The spectral gap from a supersymmetric partner

(a) On the line let W = x³/2 + x² − x/4 and H₋ = −d²/dx² + W² − W′. Bound the gap Δ above its ground state.
(b) As in (a), with W = x³ + x² − x/4.
(c) As in (a), with W = 2x³ + x² − x/4.

Bounds are rounded outwards (lower ones down, upper ones up). Percentages come from the rounded numbers as printed.

(a) With Q = d/dx + W, H₋ = Q†Q annihilates the normalizable exp(−∫W). QQ† has the same spectrum without that zero, so Δ is the lowest level of H = QQ† = −d²/dx² + V, with V = W² + W′. Here V = x⁶/4 + x⁵ + 3x⁴/4 − x³/2 + 25x²/16 + 2x − 1/4.

The Bakry–Émery bound Δ ≥ inf 2W′ says nothing, as 2W′ = 3x² + 4x − 1/2 gets down to about −1.8.

For real w(x), integrating ‖ψ′ + wψ‖² by parts gives H = A†A + U, with A = d/dx + w and U = V + w′ − w². As A†A ≥ 0, Δ ≥ inf U, and a number lies under U if the difference can be written with no negative term.

With w = bx + a, U = x⁶/4 + x⁵ + 3x⁴/4 − x³/2 + (25/16 − b²)x² + (2 − 2ab)x − a² + b − 1/4, and inf U is largest near a = 0.702 and b = 1.16. For w = 6x/5 + 4/5,
  w′ = 6/5 and w² = 36x²/25 + 48x/25 + 16/25
  U = x⁶/4 + x⁵ + 3x⁴/4 − x³/2 + 49x²/400 + 2x/25 + 31/100
  U − 7/25 = (4/75)(x + 3/4)² + (1/4)x²(x² + 2x − 1/2)² + x²/150 ≥ 0
so Δ ≥ 7/25 = 0.28.

No orthogonality is needed for an upper bound on the partner. Take ψ = φ = e^(−3(x + 3/5)²/4), so that ψ′/φ = −3x/2 − 9/10. Averaging over the normalized φ², x is Gaussian with mean −3/5 and variance 1/3, so ⟨x⟩ = −3/5, ⟨x²⟩ = 52/75, ⟨x³⟩ = −102/125, ⟨x⁴⟩ = 2218/1875, ⟨x⁵⟩ = −5618/3125 and ⟨x⁶⟩ = 428936/140625. Then
  kinetic = ⟨9x²/4 + 27x/10 + 81/100⟩ = 39/25 − 81/50 + 81/100 = 3/4
  potential = ⟨x⁶/4 + x⁵ + 3x⁴/4 − x³/2 + 25x²/16 + 2x − 1/4⟩ = 107234/140625 − 5618/3125 + 1109/1250 + 51/125 + 13/12 − 6/5 − 1/4 = −15001/140625
and Δ ≤ 3/4 − 15001/140625 < 0.644.

So 0.280 ≤ Δ ≤ 0.644, a gap of 58% of Δ itself. Numerically (uncertified) Δ ≈ 0.6229. On the same scale the lower bound misses it by 55%, and the upper by 3.4%.

(b) Here V = x⁶ + 2x⁵ + x⁴/2 − x³/2 + 49x²/16 + 2x − 1/4.

The Bakry–Émery bound Δ ≥ inf 2W′ says nothing, as 2W′ = 6x² + 4x − 1/2 gets down to about −1.2.

With w = ax, U = x⁶ + 2x⁵ + x⁴/2 − x³/2 + (49/16 − a²)x² + 2x + a − 1/4, and inf U is largest near a = 1.25. For w = x,
  w′ = 1 and w² = x²
  U = x⁶ + 2x⁵ + x⁴/2 − x³/2 + 33x²/16 + 2x + 3/4
  U − 1/4 = 2(x + 1/2)² + x²(x² + x − 1/4)² ≥ 0
so Δ ≥ 1/4 = 0.25.

With w = bx + a, U = x⁶ + 2x⁵ + x⁴/2 − x³/2 + (49/16 − b²)x² + (2 − 2ab)x − a² + b − 1/4, and inf U is largest near a = 0.577 and b = 1.73. For w = 69x/40 + 23/40,
  w′ = 69/40 and w² = 4761x²/1600 + 1587x/800 + 529/1600
  U = x⁶ + 2x⁵ + x⁴/2 − x³/2 + 139x²/1600 + 13x/800 + 1831/1600
  U − 57/50 = (169/11200)(x + 7/13)² + x²(x² + x − 1/4)² + 13x²/1400 ≥ 0
so Δ ≥ 57/50 = 1.14.

Take ψ = φ = e^(−(x + 1/3)²), so that ψ′/φ = −2x − 2/3. Averaging over the normalized φ², x is Gaussian with mean −1/3 and variance 1/4, so ⟨x⟩ = −1/3, ⟨x²⟩ = 13/36, ⟨x³⟩ = −31/108, ⟨x⁴⟩ = 475/1296, ⟨x⁵⟩ = −1591/3888 and ⟨x⁶⟩ = 27739/46656. Then
  kinetic = ⟨4x² + 8x/3 + 4/9⟩ = 13/9 − 8/9 + 4/9 = 1
  potential = ⟨x⁶ + 2x⁵ + x⁴/2 − x³/2 + 49x²/16 + 2x − 1/4⟩ = 27739/46656 − 1591/1944 + 475/2592 + 31/216 + 637/576 − 2/3 − 1/4 = 6815/23328
and Δ ≤ 1 + 6815/23328 = 30143/23328 < 1.293.

So 1.140 ≤ Δ ≤ 1.293, a gap of 12% of Δ itself. Numerically (uncertified) Δ ≈ 1.2722. On the same scale the lower bounds 0.250 and 1.140 miss it by 80% and 10%, and the upper by 1.6%.

(c) Here V = 4x⁶ + 4x⁵ − x³/2 + 97x²/16 + 2x − 1/4.

The Bakry–Émery bound Δ ≥ inf 2W′ says nothing, as 2W′ = 12x² + 4x − 1/2 gets down to about −0.83.

With w = ax, U = 4x⁶ + 4x⁵ − x³/2 + (97/16 − a²)x² + 2x + a − 1/4, and inf U is largest near a = 1.99. For w = 2x,
  w′ = 2 and w² = 4x²
  U = 4x⁶ + 4x⁵ − x³/2 + 33x²/16 + 2x + 7/4
  U − 5/4 = 4x⁶ + 4x⁵ − x³/2 + 33x²/16 + 2x + 1/2 = 2(x + 1/2)² + 4x²(x² + x/2 − 1/8)² ≥ 0
so Δ ≥ 5/4 = 1.25.

With w = bx + a, U = 4x⁶ + 4x⁵ − x³/2 + (97/16 − b²)x² + (2 − 2ab)x − a² + b − 1/4, and inf U is largest near a = 0.409 and b = 2.45. For w = 5x/2 + 5/12,
  w′ = 5/2 and w² = 25x²/4 + 25x/12 + 25/144
  U = 4x⁶ + 4x⁵ − x³/2 − 3x²/16 − x/12 + 299/144
  U − 2 = (x + 3/4)²[4x²(x − 1/4)² + (1/2)(x − 1/2)² + 1/104] + (5/832)(x − 1/3)² ≥ 0
so Δ ≥ 2.

Take ψ = φ = e^(−3(x + 1/6)²/2), so that ψ′/φ = −3x − 1/2. Averaging over the normalized φ², x is Gaussian with mean −1/6 and variance 1/6, so ⟨x⟩ = −1/6, ⟨x²⟩ = 7/36, ⟨x³⟩ = −19/216, ⟨x⁵⟩ = −601/7776 and ⟨x⁶⟩ = 4951/46656. Then
  kinetic = ⟨9x² + 3x + 1/4⟩ = 7/4 − 1/2 + 1/4 = 3/2
  potential = ⟨4x⁶ + 4x⁵ − x³/2 + 97x²/16 + 2x − 1/4⟩ = 4951/11664 − 601/1944 + 19/432 + 679/576 − 1/3 − 1/4 = 35215/46656
and Δ ≤ 3/2 + 35215/46656 < 2.255.

So 2.000 ≤ Δ ≤ 2.255, a gap of 11% of Δ itself. Numerically (uncertified) Δ ≈ 2.2259. On the same scale the lower bounds 1.250 and 2.000 miss it by 44% and 10%, and the upper by 1.3%.